Is Seidl's plan optimal for two particles with a Gaussian repulsion?

On a continuous line, the unit cells from x = 0 to 8 have constant densities ρ = A 0.3, B 0.2, C 0.4, D 0.2, E 0.4, F 0.1, G 0.2, H 0.2. Pairs at distance d repel with w = exp(−d²/36). V is the least mean repulsion of any plan, a joint distribution of the 2 positions with density ρ.

Bounds on V are rounded outwards (lower ones down, upper ones up), and percentages come from the printed numbers. Numbers after “at least” are rounded down, and those after “within” up, as is the constant κ.

With ∫xρ = 7.3 and ∫x²ρ ≈ 36.467, the mean d² of a pair is at most 2(36.467 − 53.29/2) ≈ 19.64, which would need a fixed centre of mass. As w is falling and convex in d², V ≥ 0.579.

The running totals of ρ are 0.3, 0.5, 0.9, 1.1, 1.5, 1.6, 1.8, 2. Seidl's plan puts particles where they reach t and t + 1, for t uniform in (0, 1), moving linearly through
t | positions | repulsion, at the unrounded positions
0 | 0, 3.5 | 0.712
0.1 | 0.33, 4 | 0.688
0.3 | 1, 4.5 | 0.712
0.5 | 2, 5 | 0.779
0.6 | 2.25, 6 | 0.677
0.8 | 2.75, 7 | 0.605
0.9 | 3, 7.5 | 0.570
1 | 3.5, 8 | 0.570
Integrating over t gives V ≤ 0.6759145. The plan would be optimal if w were convex in d, but w is concave below d ≈ 4.24. The tangent at d = 6.73 stays under w down to 0, and using it on that stretch makes w convex and gives V ≥ 0.6008170. The two differ because neighbours come within 3.00.

A plan on cell centres becomes a continuous one, with the same distances, when all particles slide together across their cells. This one gives V ≤ 0.6551:
probability | cells | d | repulsion, rounded
0.1 | AF | 5 | 0.4994
0.2 | AG | 6 | 0.3679
0.2 | BH | 6 | 0.3679
0.4 | CE | 2 | 0.8948
0.1 | DD | 0 | 1.0000

For a lower bound, take any plan and round each coordinate up or down at random, independently and without bias, to a mesh of spacing h. That adds a variance of h²/6 on average, so if w″ ≤ κ the repulsion rises by at most κh²/6 for each pair. Here w″ peaks at d² = 54, and κ = 0.0248 suffices. Whatever the plan, each cell's weight goes equally to its ends, giving node occupations m. So for any potential u on the nodes, the rounded plan costs at least the mesh bound, Σmu + min(repulsion − Σu), minimized over all their configurations. For h = 1, with an optimal u rounded:
x = 0, 1, 2, 3, 4, 5, 6, 7, 8: m = 0.15, 0.25, 0.3, 0.3, 0.3, 0.25, 0.15, 0.2, 0.1; u = 0.2033, 0.3451, 0.4766, 0.5544, 0.527, 0.4048, 0.2629, 0.1315, 0
Rounded down, Σmu is 0.75110 and the minimum is −0.1088, with particles at 3 and 3.

Finer meshes, with upper bounds from sliding plans across cells of side h (the best of which stands for V in gap/V), give
h | nodes | mesh bound | κh²/6, rounded up | V ≥ | V ≤ | gap/V | time
1 | 9 | 0.6423 | 0.0042 | 0.6381 | 0.6551 | 2.6% | 0.01 s
1/2 | 17 | 0.6477 | 0.0011 | 0.6466 | 0.6509 | 0.66% | 0.01 s
1/4 | 33 | 0.64912 | 0.00026 | 0.64886 | 0.64974 | 0.14% | 0.01 s
1/8 | 65 | 0.649372 | 0.000065 | 0.649307 | 0.649572 | 0.041% | 0.03 s
1/16 | 129 | 0.649455 | 0.000017 | 0.649438 | 0.649505 | 0.010% | 0.06 s
1/32 | 257 | 0.6494757 | 0.0000041 | 0.6494716 | 0.6494880 | 0.0025% | 0.1 s

In the finest mesh plan, particles come as close as 0.031, and the centre of mass has variance 0.47, against 1.3 in Seidl's. A particle's mean distance to its nearest neighbour, by its cell, is (uncertified)
cell | A | B | C | D | E | F | G | H
Seidl's plan | 3.58 | 3.25 | 3.94 | 4.04 | 3.42 | 3.37 | 4.00 | 4.44
mesh plan | 4.95 | 5.42 | 2.83 | 0.50 | 2.56 | 4.95 | 5.39 | 5.50

The best of these bounds are 0.6494716 ≤ V ≤ 0.6494880, so Seidl's plan is too high by at least 4.0%. Changing the range in w = exp(−d²/s), and taking the better of the mesh h = 1/16 and the bounds from Seidl's plan:
s | V ≥ | V ≤ | Seidl's plan | which is
4 | 0.03811 | 0.03812 | 0.03812 | optimal, as the tangent at d = 2.25 leaves w unchanged at all its distances
12.25 | 0.323283 | 0.323412 | 0.323779 | too high by at least 0.11%
90.25 | 0.8232 | 0.8233 | 0.8545 | too high by at least 3.7%
324 | 0.9431 | 0.9432 | 0.9571 | too high by at least 1.4%